Necessary and sufficient conditions for the finite-range well (1 − r)/√r to bind

In the continuum in three dimensions, H = −∇² − g v(r) (ħ = 1, mass ½), with v(r) = (1 − r)/√r for r < 1 and v = 0 beyond. For angular momenta ℓ = 0, 1, 3, 4, 5, 6 and 15, bound the coupling at which the first bound state appears.

Bounds and their coefficients are rounded outwards (lower bounds down, sufficient couplings up). The table of lower bounds and the errors come from the printed numbers.

With t = ln r and λ = ℓ + ½, a sector binds exactly when some w(t), which stands for √r times the radial function, has ∫(w′² + λ²w²) dt < g∫q w² dt, where q = r²v. Hölder's inequality and the sharp Sobolev inequality on the line then require g^p I(p) ≥ C(2λ)^(2p−1), with I(p) = ∫q^p dt and C = p^p Γ(p)²/((p − 1)^(p−1) Γ(2p)) (Glaser–Martin–Grosse–Thirring). p = 1 is Bargmann's condition.

I(1) = ∫₀¹ [√r − r^(3/2)] dr = 2/3 − 2/5 = 4/15 ≈ 0.266667, so g ≥ 15λ/2
I(5/4) ≈ 0.153544, so g ≥ 11.544λ^(6/5)
I(3/2) ≈ 0.0908072, so g ≥ 12.640λ^(4/3)
I(2) = ∫₀¹ [r² − 2r³ + r⁴] dr = 1/3 − 1/2 + 1/5 = 1/30 ≈ 0.0333333, so g ≥ 12.649λ^(3/2)
I(3) = ∫₀¹ [r^(7/2) − 3r^(9/2) + 3r^(11/2) − r^(13/2)] dr = 2/9 − 6/11 + 6/13 − 2/15 = 32/6435 ≈ 0.00497280, so g ≥ 11.312λ^(5/3)
I(4) = ∫₀¹ [r⁵ − 4r⁶ + 6r⁷ − 4r⁸ + r⁹] dr = 1/6 − 4/7 + 3/4 − 4/9 + 1/10 = 1/1260 ≈ 0.000793651, so g ≥ 10.223λ^(7/4)
I(6) = ∫₀¹ [r⁸ − 6r⁹ + 15r¹⁰ − 20r¹¹ + 15r¹² − 6r¹³ + r¹⁴] dr = 1/9 − 3/5 + 15/11 − 5/3 + 15/13 − 3/7 + 1/15 = 1/45045 ≈ 0.0000222000, so g ≥ 8.8996λ^(11/6)
p → ∞ is Hardy's bound. q peaks at r ≈ 0.600, where dq/dr = √r (3 − 5r)/2 vanishes, and q ≤ 0.18591 gives g ≥ 5.3789λ².

The resulting lower bounds on g are:
ℓ | p = 1 | 5/4 | 3/2 | 2 | 3 | 4 | 6 | ∞
0 | 3.75 | 5.02 | 5.01 | 4.47 | 3.56 | 3.03 | 2.49 | 1.34
1 | 11.2 | 18.7 | 21.7 | 23.23 | 22.2 | 20.7 | 18.7 | 12.1
3 | 26.2 | 51.9 | 67.1 | 82.8 | 91.2 | 91.5 | 88.4 | 65.8
4 | 33.7 | 70.1 | 93.9 | 120 | 138.7 | 142.1 | 140.2 | 108
5 | 41.2 | 89.2 | 122 | 163 | 193 | 201.9 | 202.6 | 162
6 | 48.7 | 109 | 153 | 209 | 256 | 270.5 | 275.2 | 227
15 | 116 | 309 | 488 | 771 | 1089 | 1237 | 1354 | 1292

As v never rises, the s wave also needs √g ∫√v dr ≥ π/2 (Calogero–Cohn), and ∫√v dr ≈ 0.958512 gives g ≥ 2.68. Martin's s-wave condition is g² ∫v dr ∫r²v dr ≥ 1. Here ∫v dr = 2 − 2/3 = 4/3 ≈ 1.33333 and ∫r²v dr = 2/5 − 2/7 = 4/35 ≈ 0.114286, so g ≥ 2.56.

Any trial w gives a sufficient coupling, the left side's integral over the right's. Calogero's has a kink at r = R, and the Sobolev optimizers are smooth.
ℓ = 0: √min(r/R, R/r) with R = 0.46 gives 1/0.16883, or 5.93. √sech(ln(r/0.41)) gives (3π/8)/0.223882, or 5.263.
ℓ = 1: min(r/R, R/r)^(3/2) with R = 0.52 gives 3/0.095362, or 31.5. sech(3 ln(r/0.47)/2) gives 4/0.166092, or 24.09.
ℓ = 3: min(r/R, R/r)^(7/2) with R = 0.56 gives 7/0.049340, or 141.9. sech²(7 ln(r/0.52)/4) gives (56/5)/0.119060, or 94.08.
ℓ = 4: min(r/R, R/r)^(9/2) with R = 0.58 gives 9/0.039423, or 229. sech³(3 ln(r/0.53)/2) gives (576/35)/0.113678, or 144.77.
ℓ = 5: min(r/R, R/r)^(11/2) with R = 0.59 gives 11/0.032734, or 337. sech³(11 ln(r/0.54)/6) gives (704/35)/0.0972617, or 206.9.
ℓ = 6: min(r/R, R/r)^(13/2) with R = 0.59 gives 13/0.027955, or 466. sech⁵(13 ln(r/0.54)/10) gives (6656/231)/0.103326, or 278.9.
ℓ = 15: min(r/R, R/r)^(31/2) with R = 0.59 gives 31/0.011943, or 2596. sech⁸(31 ln(r/0.58)/16) gives (1015808/12155)/0.0590726, or 1414.8.

A validated node count gives the true thresholds, and relative errors are measured from the middle of its interval. The table has them for the better upper bound and for the best finite p above. Its last columns share out the latter's loss, unless that is negligible, between the two inequalities, in the true state (uncertified).
ℓ | between | upper bound's error | p | its error | Hölder's share | Sobolev's
0 | 5.2156 and 5.2157 | 0.91% | 5/4 | 3.8% | 78% | 22%
1 | 23.926 and 23.927 | 0.68% | 2 | 2.9% | 82% | 18%
3 | 93.368 and 93.369 | 0.76% | 4 | 2.0% | 70% | 30%
4 | 144.049 and 144.050 | 0.50% | 4 | 1.4% | 74% | 26%
5 | 205.40 and 205.41 | 0.73% | 6 | 1.4% | 61% | 39%
6 | 277.45 and 277.46 | 0.52% | 6 | 0.81% | 66% | 34%
15 | 1409.08 and 1409.09 | 0.41% | 6 | 3.9% | 56% | 44%